H in a magnetic field of 1 and in a cavity of radius 5: a two-sided bound from Temple's inequality, and the terms that raise the lower bound

An electron moves at distance r from a charge 1 fixed at the origin, and at distance ρ from the z axis. A magnetic field of strength 1 is parallel to z. In the symmetric gauge, and with spin left out, it adds 1²/8 times the squared distance from the axis. A hard wall confines it to r ≤ 5. E is the lowest level with angular momentum 0 about the z axis. In atomic units
  H = −∇²/2 + V, with V = ρ²/8 − 1/r.
The task is to bound E from both sides, without a basis set. Proved bounds are rounded outwards at each step, starting from unrounded values. The window and the final percentages come from the printed energies, and a number after “at most” is rounded up.

The configurations are 0 ≤ ρ ≤ r ≤ 5. The lowest state is unique and has no nodes, so it is a function of r and ρ. With Δ = ∇²,
  |∇r|² = 1, |∇ρ|² = 1, ∇r·∇ρ = ρ/r, Δr = 2/r, Δρ = 1/ρ.

Let E₁ be the next level among states of this form, or the start of their continuum if there is none. On these states (H − E)(H − E₁) ≥ 0, as no level lies between. For a trial state with mean ⟨H⟩ < E₁ and variance σ² = ⟨H²⟩ − ⟨H⟩², that gives
  ⟨H⟩ − σ²/(E₁ − ⟨H⟩) ≤ E ≤ ⟨H⟩ (Temple's inequality).
E₁ may be replaced by a proved lower bound that is still above ⟨H⟩, but not by a variational estimate, which is too high. So first bound E₁ from below.

Leaving out the wall can only lower each level. Share the kinetic energy between K = −κ∇²/2 − 1/r and L = −η²∇²/2 + ρ²/8, with κ + η² = 1.
Take K first. This is hydrogen-like, with levels −1/(2κn²), and among all states with this symmetry there is one with n = 1 below those with n = 2. So its two lowest levels are at least K₀ = −1/(2κ) and K₁ = −1/(8κ).
Now take L. This is an oscillator with frequencies 0.5η across the axis and 0 along it. Motion along the axis is free, so the spectrum is continuous from its lowest point. So its two lowest levels are at least L₀ = 0.5η and L₁ = 0.5η.
By Weyl's inequality, E₁ is at least K₁ + L₀ and at least K₀ + L₁. Scan η from 0 to 0.95 in steps of 0.05. Some of the results, including the best, are:
  η | K₁ + L₀ | K₀ + L₁
  0 | −0.125 | −0.500
  0.3 | 0.012 | −0.400
  0.6 | 0.104 | −0.482
  0.9 | −0.208 | −2.182
  0.65 | 0.108 | −0.541
The best is η = 0.65, which proves E₁ ≥ 0.108.

So use E₁ ≥ 0.108. Now take ψ = wP exp(−S), where w = 25 − r² vanishes on the wall. For any function g,
  H(g exp(−S)) = (Wg + ∇S·∇g − Δg/2) exp(−S), with W = V + ΔS/2 − |∇S|²/2.
The variance is the mean square of Hψ/ψ − ⟨H⟩, the deviation of the local energy. Each round shows how much of it lies in a few regions, but chooses its term by scanning a fixed list of 18 terms for P and 3 for S. A constant in a denominator is tried at two values, and the better is used. Terms are ranked by the lower bound that they give. The best term, one of the next four, the one with the lowest ⟨H⟩ and a few drawn at random are shortlisted and optimized more thoroughly, and the best of them is kept. A large variational calculation, which is no part of the proof, is done first to set the regions and the constants, to measure gains and to judge when to stop.
The tables below are only computed. Those of the shortlists use unrounded values, and leave out near-ties with the best. For each state that is kept, P is optimized again after S is rounded, and ⟨H⟩ and σ² are enclosed by quadrature with rigorous error bounds.

Start with S = 1.05r and P = 1.
Then ⟨H⟩ ≈ −0.31776 and σ² ≤ 0.0210. Temple's correction is at most 0.0210/0.425 ≤ 0.0495, which proves −0.3673 ≤ E ≤ −0.3177.

Round 1. Of four regions, which may overlap, those with the most variance are:
  region | probability | share of σ² | mean deviation there
  r > 2.1 | 11% | 64% | 0.20
  ρ < 0.26 | 8% | 10% | within ±0.005
  ρ > 1.7 | 12% | 66% | 0.28
With all the parameters optimized again for each shortlisted term:
  term | its coefficient | ⟨H⟩ | σ² | lower bound
  ρ² in S | 0.081 | −0.330381 | 0.00104 | −0.33275
  ρ⁶/r⁴ in P | −0.040 | −0.326353 | 0.00921 | −0.3475
  ρ⁶/r⁵ in P | −0.0096 | −0.318284 | 0.0202 | −0.3657
  ρ²/(r(0.5 + r)) in P | no gain (meaning under about 1% of what is left to gain)
  ρ²/(2 + r) in P | −0.28 | −0.329995 | 0.00281 | −0.33641
  ρ⁴/r in P | −0.015 | −0.326834 | 0.00780 | −0.3448
Keep ρ² in S. Rounded, S = 0.984r + 0.08ρ² and P = 1.
Then ⟨H⟩ ≈ −0.330370 and σ² ≤ 0.00106. Temple's correction is at most 0.00106/0.438 ≤ 0.00243, which proves −0.33280 ≤ E ≤ −0.33036.

Round 2. Of four regions, which may overlap, those with the most variance are:
  region | probability | share of σ² | mean deviation there
  r > 2.1 | 8% | 62% | 0.003
  ρ < 0.26 | 9% | 17% | 0.024
  ρ > 1.7 | 8% | 35% | 0.033
With all the parameters optimized again for each shortlisted term:
  term | its coefficient | ⟨H⟩ | σ² | lower bound
  ρ⁴/r³ in P | 0.0041 | −0.330374 | 9.93×10⁻⁴ | −0.33264
  ρ² in P | 0.091 | −0.330426 | 6.80×10⁻⁴ | −0.33198
  r² in S | −0.0046 | −0.330495 | 9.79×10⁻⁴ | −0.33273
  ρ⁴ in P | −0.0014 | −0.330429 | 8.27×10⁻⁴ | −0.33232
  r in P | no gain
  1/(0.5 + r) in P | 0.011 | −0.330551 | 8.04×10⁻⁴ | −0.33238
  ρ²/(3 + r²) in P | 0.13 | −0.330298 | 6.24×10⁻⁴ | −0.33172
Keep ρ²/(3 + r²) in P, although 1/(0.5 + r) in P gives a lower ⟨H⟩. Rounded, S = 0.993r + 0.1ρ² and P = 1 + 0.14ρ²/(3 + r²).
Then ⟨H⟩ ≈ −0.330275 and σ² ≤ 6.40×10⁻⁴. Temple's correction is at most 6.40×10⁻⁴/0.438 ≤ 0.00147, which proves −0.33175 ≤ E ≤ −0.33027.

Round 3. Of four regions, which may overlap, those with the most variance are:
  region | probability | share of σ² | mean deviation there
  r > 2.1 | 8% | 80% | −0.044
  ρ < 0.26 | 9% | 6% | 0.006
  ρ > 1.7 | 8% | 31% | −0.014
With all the parameters optimized again for each shortlisted term:
  term | its coefficient | ⟨H⟩ | σ² | lower bound
  1/(2 + r) in P | 0.23 | −0.330585 | 4.09×10⁻⁴ | −0.33152
  r³ in P | 0.0074 | −0.330873 | 1.86×10⁻⁴ | −0.33130
  r²ρ² in P | 0.00045 | −0.330312 | 6.12×10⁻⁴ | −0.33171
  r² in S | −0.019 | −0.330804 | 2.34×10⁻⁴ | −0.33134
Keep r³ in P. Rounded, S = 0.995r + 0.12ρ² and P = 1 + 0.2ρ²/(3 + r²) + 0.008r³.
Then ⟨H⟩ ≈ −0.3308828 and σ² ≤ 1.87×10⁻⁴. Temple's correction is at most 1.87×10⁻⁴/0.438 ≤ 4.27×10⁻⁴, which proves −0.331310 ≤ E ≤ −0.330882.
In one more round, the best term closes less than a fifth of the gap from the last table's best bound to the large calculation's E, so stop here.

The window is 4.3×10⁻⁴ wide. The large variational calculation gives E ≈ −0.330936 and E₁ ≤ 0.505 (computed). So 87% of the window lies below E, and a better bound on E₁ could cut Temple's correction by at most 48%.